Casimir bounds for Mn₁₆ as a closed ladder of 8 rungs with crossed diagonals

All 16 sites are Mn³⁺ (s = 2). H = Σ J Sᵢ·Sⱼ over 40 bonds (model values, cm⁻¹):
J = 12 on 1–2, 1–8, 2–3, 3–4, 4–5, 5–6, 6–7, 7–8, 9–10, 9–16, 10–11, 11–12, 12–13, 13–14, 14–15, 15–16
J = 6 on 1–9, 2–10, 3–11, 4–12, 5–13, 6–14, 7–15, 8–16
J = 4 on 1–10, 1–16, 2–9, 2–11, 3–10, 3–12, 4–11, 4–13, 5–12, 5–14, 6–13, 6–15, 7–14, 7–16, 8–9, 8–15
Bound E₀, the lowest of its 1.5×10¹¹ energies, by splitting H into solvable pieces.

Bounds are rounded outwards (lower ones down, upper ones up). Gaps, the slack and its shares come from the printed numbers.

If H is a sum of pieces, E₀ is at least the sum of their lowest eigenvalues. S(A) sums the spins on the sites A, so S(A)² = Σ s(s+1) + 2Σ Sᵢ·Sⱼ. Two such spins of sizes a and b, coupled to c (written a ⊗ b → c), have S(A)·S(B) = [c(c+1) − a(a+1) − b(b+1)]/2. Images are under the 32 symmetries generated by (2 8)(3 7)(4 6)(10 16)(11 15)(12 14), (1 2 3 4 5 6 7 8)(9 10 11 12 13 14 15 16) and (1 9)(2 10)(3 11)(4 12)(5 13)(6 14)(7 15)(8 16).

Minimizing each bond, E₀ ≥ −16×12×2×(2 + 1) − 8×6×2×(2 + 1) − 16×4×2×(2 + 1) = −1824. That would need S₁·S(2,8,9,10,16) = −5×6 = −30, below its minimum −22.

A star is a site with some of its neighbours. A linear program shares the couplings among stars:
  2 S₁·S(2,8,9,10,16) ≥ −2×2×(10 + 1) = −44 [16 images]
  S₁·S(2,8,9) ≥ −2×(6 + 1) = −14 [16 images]
  3 S₁·S(2,8) ≥ −3×2×(4 + 1) = −30 [16 images]
Pairs in several pieces get their full J: 2×3 + 2×2 + 2×1 = 12 on 1–2; 2×2 + 2×1 = 6 on 1–9; 2×2 = 4 on 1–10 (and pairs equivalent by symmetry). So E₀ ≥ −16×44 − 16×14 − 16×30 = −1408. No weights do better: ⟨Sᵢ·Sⱼ⟩ = −5 on 1–2; −4 on 1–9, 1–10 (and images) obeys all such inequalities at this energy. But it makes S(1,2,9,10)² = 24 + 2×(−2×5 − 4×4) = −28, below its minimum 0.

Adding triangles and tetrahedra:
  0.5 S₁·S(2,8,10,16) ≥ −0.5×2×(8 + 1) = −9 [16 images]
  1.5 S(1,2,9,10)² ≥ 0 [8 images]
  4 S₁·S(2,8) ≥ −4×2×(4 + 1) = −40 [16 images]
Pairs in several pieces get their full J: 2×4 + 3 + 2×0.5 = 12 on 1–2; 2×3 = 6 on 1–9; 3 + 2×0.5 = 4 on 1–10 (and pairs equivalent by symmetry). Subtract the squares' s(s+1) terms, 48×6 = 288. So E₀ ≥ −16×9 − 16×40 − 288 = −1072. Bicliques such as S(1,9)·S(2,8,10,16) gain nothing.

S(A)², S(B)² and S(A)·S(B) commute, so mixed pieces are solvable too, bonded or not:
  2 S(1,9)·S(2,8,10,16) + 2.25 S(1,9)² + 0.375 S(2,8,10,16)² is least at 4 ⊗ 8 → 4: 2×(−36) + 2.25×20 + 0.375×72 = 0 [8 images]
  4 S₁·S(2,8) − 0.375 S(2,8)² is least at 2 ⊗ 4 → 2: 4×(−10) − 0.375×20 = −47.5 [16 images]
  −0.75 S₁·S₁₁ ≥ −0.75×2×2 = −3 [16 images]
Pairs in several pieces get their full J: 2×4 + 2×2 = 12 on 1–2; 0.75 − 0.75 = 0 on 1–3, 1–11; 4.5 + 2×0.75 = 6 on 1–9; 2×2 = 4 on 1–10 (and pairs equivalent by symmetry). Subtract the squares' s(s+1) terms, 36×6 = 216. So E₀ ≥ −16×47.5 − 16×3 − 216 = −1024.

Any state's mean energy bounds E₀ from above. A collinear state with 2, 4, 6, 8, 10, 12, 14, 16 down frustrates 1–9, 2–10, 3–11, 4–12, 5–13, 6–14, 7–15, 8–16 and gives −16×48 − 16×16 + 8×24 = −832. In a coupled state Sᵢ acts as gᵢS(A) (projection theorem), with g = 1 at first. Joining A to B adds the energy K times the product S(A)·S(B), where K = Σ J gᵢgⱼ over the bonds between them:
  Align S(1,3,9,11) to 8: g = 1/4, inner bonds 2×6×4 = 48.
  Align S(2,10) to 4: g = 1/2, inner bonds 6×4 = 24.
  Align S(4,12) to 4: g = 1/2, inner bonds 6×4 = 24.
  Align S(6,8,14,16) to 8: g = 1/4, inner bonds 2×6×4 = 48.
  Align S(7,15) to 4: g = 1/2, inner bonds 6×4 = 24.
  S(6,8,14,16) with S(7,15), 8 ⊗ 4 → 4: product (20 − 72 − 20)/2 = −36, K = 4×12×(1/4)×(1/2) + 4×4×(1/4)×(1/2) = 8, energy −288; g scales by (72 − 36)/20 = 9/5 and −4/5.
  S(4,12) with S(6,7,8,14,15,16), 4 ⊗ 4 → 8: product (72 − 20 − 20)/2 = 16, K = 0, energy 0; g scales by 1/2 and 1/2.
  S(4,6,7,8,12,14,15,16) with S₁₃, 8 ⊗ 2 → 6: product (42 − 72 − 6)/2 = −18, K = 4×(1/4) + 4×(9/40) + 12×(1/4) + 12×(9/40) = 7.6, energy −136.8; g scales by (72 − 18)/42 = 9/7 and −2/7.
  S(4,6,7,8,12…16) with S₅, 6 ⊗ 2 → 4: product (20 − 42 − 6)/2 = −14, K = 12×(9/28) + 12×(81/280) + 4×(9/28) + 6×(−2/7) + 4×(81/280) = 282/35, energy −112.8; g scales by (42 − 14)/20 = 7/5 and −2/5.
  S(2,10) with S(4…8,12…16), 4 ⊗ 4 → 8: product (72 − 20 − 20)/2 = 16, K = 0, energy 0; g scales by 1/2 and 1/2.
  S(1,3,9,11) with S(2,4…8,10,12…16), 8 ⊗ 8 → 0: product (0 − 72 − 72)/2 = −72, K = 4×12×(1/4)×(1/4) + 2×12×(81/400)×(1/4) + 4×4×(1/4)×(1/4) + 2×4×(81/400)×(1/4) + 2×12×(9/40)×(1/4) + 2×4×(9/40)×(1/4) = 7.42, energy −534.24.
So E₀ ≤ 2×48 + 3×24 − 288 − 136.8 − 112.8 − 534.24 = −903.84, with S = 0.

method | certified E₀ | relative gap to −968.20
40 bonds | ≥ −1824.00 | 88%
+ 416 stars | ≥ −1408.00 | 45%
+ 40 triangles and tetrahedra | ≥ −1072.00 | 11%
+ 96 bicliques | ≥ −1072.00 | 11%
40 pieces as above | ≥ −1024.00 | 5.8%
SDP, ⟨O†O⟩ ≥ 0 for O linear in the spins (9 moments, <0.1 s) | ≥ −1248.01 | 29%
SDP, O quadratic (296 moments, 0.4 s) | ≥ −972.26 | 0.42%
collinear | ≤ −832.00 | 14%
coupled | ≤ −903.84 | 6.6%
matrix-product state (80 multiplets kept, S = 0, 5 s) | ≤ −968.20 | 0

Uncertified ⟨Sᵢ·Sⱼ⟩, averaged over images, in the matrix-product state (coupled state in brackets): −4.73 (−4.28) on 1–2, 3.41 (4.00) on 1–9, −3.49 (−4.28) on 1–10. The last split's slack, −968.2 + 1024 = 55.8, divides among its pieces by how far their means in that state (from unrounded correlations) exceed their minima:
piece | mean | minimum | share with images
4 S₁·S(2,8) − 0.375 S(2,8)² | −45.13 | −47.5 | 68%
2 S(1,9)·S(2,8,10,16) + 2.25 S(1,9)² + 0.375 S(2,8,10,16)² | 1.22 | 0 | 17%
−0.75 S₁·S₁₁ | −2.50 | −3 | 14%
Rounding makes the shares total 99%.